Inversion of the arsine cation with a breathing coordinate

In the arsine cation (SMILES [AsH3+]), let x be the part of the nuclei's displacement that changes sign when the pyramid at As inverts, and y the accompanying part that does not, in mass-weighted units of 0.791 and 0.104 √u Å. In cm⁻¹, on the whole plane,

H = −27 ∂²/∂x² − 1560 ∂²/∂y² + V(x) + 821(y − x²)², V = −3327x² + 2086x⁴.

The surface was fitted to CCSD(T)/def2-TZVPP energies near the valley, for |x| ≤ 1 (rms error 30 cm⁻¹); the rounded numbers define H. With other modes frozen and an approximate barrier, its splittings can be far from the molecule's. Bound the lowest levels that are even and odd in x, E₀ and E₁, and δ = E₁ − E₀. All claims are about this model, not about experiment.

Bounds, including intermediate ones, derived ones and any figure marked "at least", are rounded outwards (lower ones down, upper ones up). Percentages and values of δ come from the printed numbers.

The valley y = x² has minima of −1326.6 at x = ±0.893. At each x, the motion in y is an oscillator with ground energy √(1560·821) ≥ 1131.706. Replacing it by that number lowers H (Brattsev and Epstein's form of the Born–Oppenheimer bound). The remaining −27 d²/dx² + V has certified levels above −922.300 and −920.903, so E₀ and E₁ are at least 209.406 and 210.803.

The same oscillator state, f(x)exp(−a(y − x²)²/2) with a = √(821/1560), gives Born and Huang's upper bounds. Its dependence on x adds 2·27·ax² ≤ 39.2x² to V, and the levels are at most 237.610 and 239.200. Holding the Gaussian at y = 0.71 instead turns V into 413.8661 − 4492.82x² + 2907x⁴, and gives 282.689 and 283.302.

For a convergent lower bound, set aside 0.5 of the spring as a fixed oscillator:

821(y − x²)² = 410.5(y − 0.71)² + 410.5S² − (410.5/0.5)(x² − 0.71)², S = y − 0.71 − (x² − 0.71)/0.5.

V plus the negative term is about −5992.516 + 3151.82x² + 1265(x² − 2.1)². So H is two oscillators, with quanta 583.44 and 1600.5, plus squares. Bazley and Fox's S² ≥ SPS, with P the projector on products of N states in x, of one parity, and L in y, and the like for the other square, leaves a finite matrix. The upper ends are Ritz values in (N + 1) × (L + 1) states. Past 8 × 6, each row is the tightest on E₀ of three sizes tried.

N × L | E₀ | E₁ | δ | time
3 × 2 | [−1371, 295] | [−774, 257] | [−1069, 1628] | 20 ms
4 × 3 | [−178, 237] | [188, 236] | [−49, 414] | 20 ms
6 × 4 | [225.8, 230.3] | [229.0, 231.7] | [−1.3, 5.9] | 30 ms
8 × 6 | [229.70, 229.84] | [231.217, 231.306] | [1.37, 1.61] | 30 ms
11 × 8 | [229.8166, 229.8193] | [231.2914, 231.2938] | [1.4721, 1.4772] | 60 ms

This passes the adiabatic lower bound at 6 × 4. Relative to the zero-point energy 1560, that bound is off by 1.3%, Born and Huang's by 0.50% and the fixed Gaussian's by 3.4%. For this model of the arsine cation, the best bounds above give 1.4721 ≤ δ ≤ 1.4772. Differences of one-sided bounds are not bounds: the valley alone gives δ ≈ 1.397 (too low), Born and Huang's state gives δ ≈ 1.59 (too high) and the fixed Gaussian gives δ ≈ 0.613 (too low). E₀ lies below the saddle's energy plus the zero-point energy in y, by at least 900.

Gaps and ratios use the printed bounds unless stated. Intermediate decimals and uncertified values are each rounded from full precision.